Certifying the spin gap of a 12-site piece of the triangular lattice in the Hubbard model

The sites, with one orbital each, lie on a triangular grid:

 1   2   3   4   5   6
   7       8       9
    10  11
      12

The 16 nearest-neighbour bonds are 1–2–3–4–5–6, 10–11–12, 1–7, 2–7, 3–8, 4–8, 5–9, 6–9, 7–10, 8–11 and 10–12. The Hamiltonian is H = −t Σ hᵢⱼ + U Σ nᵢ↑nᵢ↓, where hᵢⱼ = Σσ (c†ᵢσ cⱼσ + h.c.) hops along a bond. Here t = 1 and U = 6, so energies are in units of t.

For 13 electrons in this finite lattice model, E(S) is the lowest energy with total spin S. Which spin lies lowest, and by how much?

Bounds are rounded outwards (lower ones down, upper ones up). Gaps and ratios come from the rounded numbers.

The one-electron levels are −2.789, −2.258, −1.879, −1.711, 0.148, 0.347, 0.568, 1, 1.190, 1.532, 1.852 and 2, so 13 free electrons leave an open shell, with one in the orbital at 0.568. Site by site, the frontier orbital is (0.50, 0.10, −0.17, 0.17, 0.25, −0.16, −0.38, −0.17, −0.16, −0.38, 0.10, 0.50) at 0.568. The table has the first four of the six possible spins.

S | multiplets | free electrons | E(S) ≤ (Lanczos vector)
1/2 | 339,768 | −15.72 | −1.078
3/2 | 283,140 | −15.06 | −0.973
5/2 | 94,380 | −14.02 | −0.587
7/2 | 13,728 | −10.78 | 0.533

The trial states suggest Δ = E(3/2) − E(1/2) ≈ 0.105, but a positive lower bound on Δ needs a lower bound on E(3/2) above −1.078. We minimize ⟨H⟩ over moments for which ⟨A†B⟩ is a positive semidefinite matrix, and verify the dual solution in interval arithmetic. The sector enters as ⟨A†Z⟩ = 0 for Z = Σnᵢ − 13 and the total Sᶻ − S and S⁺, which annihilate a multiplet's top state. Moments are averaged over the four permutations of the sites that preserve H. Rung 0 draws A and B from 1, cᵢσ, nᵢ, nᵢ↑nᵢ↓, cᵢ↑cᵢ↓ and the spins Sᵢ, and each later rung adds a family, all together with adjoints, spin-rotated images and i ↔ j.

rung | added | moments | seconds | E(1/2) ≥ | E(3/2) ≥ | Δ ≥ | Δ ≤
0 | – | 422 and 422 | 0.4 | −9.584 | −9.064 | −7.986 | 8.611
1 | nᵢ↓cᵢ↑ on the 12 sites | 604 and 604 | 0.6 | −3.667 | −3.341 | −2.263 | 2.694
2 | Sᶻᵢcⱼ↑ + S⁻ᵢcⱼ↓ on the 16 bonds | 1559 and 1559 | 5.7 | −2.144 | −1.943 | −0.865 | 1.171
3 | Sᶻᵢcₖ↑ + S⁻ᵢcₖ↓ on the 16 pairs i, k two bonds apart | 3347 and 3347 | 31 | −1.993 | −1.838 | −0.760 | 1.020

No rung proves Δ > 0: the last leaves 0.865 between the bounds on E(3/2), which is 8.2 times the expected gap. The differences of each rung's two lower bounds, 0.326, 0.201 and 0.155 from rung 1 on, are only estimates. At rung 2, a rotation-invariant mixture with only ⟨S²⟩ ≥ 15/4 has 781 moments and gives E(3/2) ≥ −2.168, a loss of 0.225. Keeping Sᶻ = 3/2 but dropping the condition on S⁺ gives −1.944, a loss of 0.001.

Some uncertified moments at rung 3, beside the symmetry-averaged trial states', are:

moment | S = 1/2, optimum | S = 1/2, trial | S = 3/2, optimum | S = 3/2, trial
⟨Sᶻ₁⟩ | 0.121 | 0.200 | 0.273 | 0.310
⟨Sᶻ₂⟩ | 0.004 | 0.023 | 0.049 | −0.117
⟨Sᶻ₃⟩ | 0.035 | −0.030 | 0.102 | 0.178
⟨Sᶻ₄⟩ | 0.023 | 0.007 | 0.093 | 0.112
⟨Sᶻ₅⟩ | −0.003 | −0.002 | 0.011 | −0.087
⟨Sᶻ₆⟩ | 0.060 | −0.00006 | 0.207 | 0.360
⟨Sᶻ₇⟩ | 0.019 | 0.055 | 0.068 | 0.005
⟨h₁₂⟩ | 0.652 | 0.485 | 0.637 | 0.805
⟨h₁₇⟩ | 0.692 | 0.740 | 0.623 | 0.405
⟨h₂₃⟩ | 0.929 | 1.025 | 0.878 | 0.859
⟨h₂₇⟩ | 0.546 | 0.603 | 0.603 | 0.428
⟨h₃₄⟩ | 0.621 | 0.523 | 0.622 | 0.642
⟨h₃₈⟩ | 0.610 | 0.474 | 0.623 | 0.606
⟨h₄₅⟩ | 0.948 | 1.047 | 0.901 | 0.875
⟨h₅₆⟩ | 0.565 | 0.316 | 0.640 | 0.776
electrons per orbital at 0.148 | 1.471 | 1.438 | 1.362 | 1.411
electrons per orbital at 0.347 | 1.272 | 1.491 | 1.161 | 1.045
electrons per orbital at 0.568 | 0.926 | 1.027 | 0.996 | 1.091
electrons per orbital at 1.000 | 0.649 | 0.440 | 0.757 | 1.000
electrons per orbital at 1.190 | 0.488 | 0.536 | 0.533 | 0.449

For other values of U the first rungs give these lower bounds on Δ.

U | E(1/2) ≤ | E(3/2) ≤ | difference | rung 1 | rung 2
−8 | −54.279 | −48.846 | 5.433 | 3.094 | 3.586
−2 | −23.585 | −22.264 | 1.321 | 0.536 | 0.766
1 | −12.385 | −11.933 | 0.452 | 0.122 | 0.323
2 | −9.454 | −9.134 | 0.320 | −0.608 | −0.050
4 | −4.706 | −4.529 | 0.177 | −1.704 | −0.597
8 | 1.894 | 1.977 | 0.083 | −2.501 | −0.958
16 | 11.557 | 11.589 | 0.032 | −2.666 | −1.029